Three electrons in a triple well, in one dimension

Three electrons (ħ = m = 1) move in the continuum on the whole line, in the potential v(x) = −6 exp(−(x + 2.5)²/0.5625) − 6 exp(−x²/0.5625) − 6 exp(−(x − 2.5)²/0.5625). They have the softened Coulomb repulsion w(r) = 1/√(r² + 1). E is the lowest doublet, and E′ the lowest quartet.

Bounds, including those on v, orbital energies and Onsager's cost, are rounded outwards (lower ones down, upper ones up). Gaps and the percentage recovered come from the printed numbers.

Cutting the line at ±6 with Neumann conditions can only lower E, and v ≥ −0.001 outside. With one, two or three electrons out there, their repulsion dropped and the rest bounded as below, the energy is at least −7.876 − 0.001 = −7.877, −4.080 − 2 × 0.001 = −4.082 or −3 × 0.001 = −0.003. So a lower bound for |x| < 6 holds on the whole line, up to −7.877.

Inside the cuts, orbitals 1 to 5 have energies of at least −4.080, −4.032, −3.987, −1.261, −0.937. Dropping w gives E ≥ −2 × 4.080 − 4.032 = −12.192.

Onsager: w is positive definite, so the three electrons with countercharges 1.1, 0.8 and 1.1 at −2.5, 0 and 2.5 have energy ≥ 0, self-terms included. In place of their repulsion, v gains 1.1w(|x + 2.5|) + 0.8w(|x|) + 1.1w(|x − 2.5|), at a cost of ½(3 + 1.1² + 0.8² + 1.1²)w(0) + 1.76w(2.5) + 1.21w(5) ≤ 3.921. The new levels inside the cuts give E ≥ −2 × 2.514 − 2.480 − 3.921 = −11.429, recovering 73% of w's effect (about 1.05).

A preliminary trial state gives E ≤ −11.14. Bazley's inequality w ≥ P[P(w + c)⁻¹P]⁻¹P − c holds for any projection P and shift c > 0. If P keeps the orbital products with energy under the cutoff −11.14 + 3c, all others stay at or above −11.14, and a finite matrix gives the bound. Projected singly, the pairs in the orbitals (1,1,2), even or odd under exchange, would trade means for harmonic means:
pair | number | ⟨w⟩ | 1/⟨1/(w + 0.5)⟩ − 0.5
(1,1) even | 1 | 0.567 | 0.496
(1,2) odd | 1.5 | 0.462 − 0.165 ≈ 0.297 | 0.283
(1,2) even | 0.5 | 0.462 + 0.165 ≈ 0.627 | 0.564
First order is about −12.192 + 0.567 + 1.5 × 0.297 + 0.5 × 0.627 ≈ −10.866. The cutoff −9.64 keeps eight doublets and gives −11.156. The best trial state's main configurations in the first eight orbitals have these uncertified weights.
orbitals | energy | in that matrix's lowest state | in the best trial state
(1,1,2) | −2 × 4.080 − 4.032 = −12.192 | 0.5184 | 0.5226
(1,2,3) | −4.080 − 4.032 − 3.987 = −12.099 | 0.2453 | 0.2450
(2,3,3) | −4.032 − 2 × 3.987 = −12.006 | 0.2363 | 0.2314
(1,2,5) | −4.080 − 4.032 − 0.937 = −9.049 | left out | 0.0003
(1,1,4) | −2 × 4.080 − 1.261 = −9.421 | left out | 0.0002
all others | – | under 0.0005 | 0.0005

Rayleigh–Ritz with walls at ±6 gives upper bounds, and gaps are relative to w's effect, 1.05.
c | cutoff | Neumann states | lower | upper | gap | time
0.5 | −9.64 | 8 | −11.156 | −11.141 | 1.4% | 30 ms
1 | −8.14 | 35 | −11.14549 | −11.14457 | 0.088% | 30 ms
2 | −5.14 | 119 | −11.144856 | −11.144781 | 0.0071% | 40 ms
3 | −2.14 | 315 | −11.144813 | −11.144800 | 0.0012% | 70 ms
At the fixed cutoff −5.14, c = 0.1 gives −11.145152, c = 1 gives −11.144912, c = 2 gives −11.144856 and c = 2.2 gives only the omitted states' −5.14 − 3 × 2.2 = −11.74. Altogether −11.144813 ≤ E ≤ −11.144800.

The same method encloses the other state.
state | bound without w (inside the cuts) | main orbitals and weight | lower | upper | minus E
lowest quartet | −12.099 | (1,2,3), over 99% | −11.1311610 | −11.1311552 | [0.0136390, 0.0136578]

Other repulsions give:
w | E | E′ − E
0.1/√(r² + 1) | [−12.06596, −12.06595] | [0.06522, 0.06524]
0.25/√(r² + 1) | [−11.89816, −11.89814] | [0.04273, 0.04276]
0.5/√(r² + 1) | [−11.63937, −11.63935] | [0.02579, 0.02583]
1.5/√(r² + 1) | [−10.65942, −10.65940] | [0.00893, 0.00897]